Completing the square for a sech-type well on the line

(a) A particle on the line has H = −d²/dx² + V with V = −4 sech⁴x (ħ²/2m = 1). E₀ is its lowest energy. Bound E₀ from below by factorizing H, and from above by a trial state.
(b) As in (a), with V = −8 sech⁴x.
(c) As in (a), with V = −20 sech⁴x.

Bounds are rounded outwards (lower ones down, upper ones up). Gaps, and the percentages by which bounds miss, come from the rounded numbers as printed.

(a) The ground state has no node, so work among even states. Put y = sech²x ∈ (0, 1], so that y′ = −2y tanh x, tanh²x = 1 − y and V = −4y².

For real W(x), integrating ‖ψ′ + Wψ‖² by parts gives H = A†A + U, with A = d/dx + W and U = V + W′ − W². As A†A ≥ 0, E₀ ≥ inf U, and a number lies under U if the difference can be written with no negative term.

With W = ay tanh x, U = −2ay + (−a² + 3a − 4)y² + a²y³, and inf U is largest near a = 1.78. For W = 2y tanh x,
  W′ = 6y² − 4y and W² = 4y² − 4y³
  U = −4y − 2y² + 4y³
  U + 5/2 = 5/2 − 4y − 2y² + 4y³ = (y − 3/4)²(4 + 4y) + (1/4)(1 − y) ≥ 0
so E₀ ≥ −5/2 = −2.5.

Upper bound. The mean energy of any trial state is at least E₀. The state ψ = (sech x)^a has ⟨yⁿ⁺¹⟩/⟨yⁿ⟩ = 2(a + n)/(2a + 2n + 1), and kinetic energy a²/(2a + 1). So ⟨H⟩ = a²/(2a + 1) − 16a(a + 1)/((2a + 1)(2a + 3)), which has a minimum near a = 1.77, and a = 5/3 gives E₀ ≤ 25/39 − 640/247 = −1445/741 < −1.95.

So −2.50 ≤ E₀ ≤ −1.95, a gap of 28% of the binding energy. Numerically (uncertified) E₀ ≈ −1.957. On the same scale the lower bound misses it by 28%, and the upper by 0.36%. In the numerical state, ⟨A†A⟩ makes up 25% of E₀ + 5/2 and ⟨U + 5/2⟩ the other 75%.

(b) Put y = sech²x ∈ (0, 1], so that y′ = −2y tanh x, tanh²x = 1 − y and V = −8y².

With W = ay tanh x, U = −2ay + (−a² + 3a − 8)y² + a²y³, and inf U is largest near a = 2.89. For W = 3y tanh x,
  W′ = 9y² − 6y and W² = 9y² − 9y³
  U = −6y − 8y² + 9y³
  U + 43/8 = 43/8 − 6y − 8y² + 9y³ = 9y(y − 5/6)² + 7(y − 7/8)² + 1/64 ≥ 0
so E₀ ≥ −43/8 = −5.375.

Upper bound. The state ψ = (sech x)^a has ⟨yⁿ⁺¹⟩/⟨yⁿ⟩ = 2(a + n)/(2a + 2n + 1), and kinetic energy a²/(2a + 1). So ⟨H⟩ = a²/(2a + 1) − 32a(a + 1)/((2a + 1)(2a + 3)), which has a minimum near a = 2.88, and a = 3 gives E₀ ≤ 9/7 − 128/21 = −101/21 < −4.809.

So −5.375 ≤ E₀ ≤ −4.809, a gap of 18% of the zero-point energy (3.18). Numerically (uncertified) E₀ ≈ −4.8172. On the same scale the lower bound misses it by 18%, and the upper by 0.26%. In the numerical state, ⟨A†A⟩ makes up 28% of E₀ + 43/8 and ⟨U + 43/8⟩ the other 72%.

(c) Put y = sech²x ∈ (0, 1], so that y′ = −2y tanh x, tanh²x = 1 − y and V = −20y².

With W = ay tanh x, U = −2ay + (−a² + 3a − 20)y² + a²y³, and inf U is largest near a = 5.16. For W = (11y/2) tanh x,
  W′ = 33y²/2 − 11y and W² = 121y²/4 − 121y³/4
  U = −11y − 135y²/4 + 121y³/4
  U + 61/4 = 61/4 − 11y − 135y²/4 + 121y³/4 = (y − 7/8)²(275/16 + 121y/4) + (1 − y)(533/256 − 2y) + 9/1024 ≥ 0
so E₀ ≥ −61/4 = −15.25.

Upper bound. The state ψ = (sech x)^a has ⟨yⁿ⁺¹⟩/⟨yⁿ⟩ = 2(a + n)/(2a + 2n + 1), and kinetic energy a²/(2a + 1). So ⟨H⟩ = a²/(2a + 1) − 80a(a + 1)/((2a + 1)(2a + 3)), which has a minimum near a = 5.15, and a = 5 gives E₀ ≤ 25/11 − 2400/143 = −2075/143 < −14.51.

So −15.25 ≤ E₀ ≤ −14.51, a gap of 14% of the zero-point energy (5.48). Numerically (uncertified) E₀ ≈ −14.517. On the same scale the lower bound misses it by 13%, and the upper by 0.13%. In the numerical state, ⟨A†A⟩ makes up 15% of E₀ + 61/4 and ⟨U + 61/4⟩ the other 85%.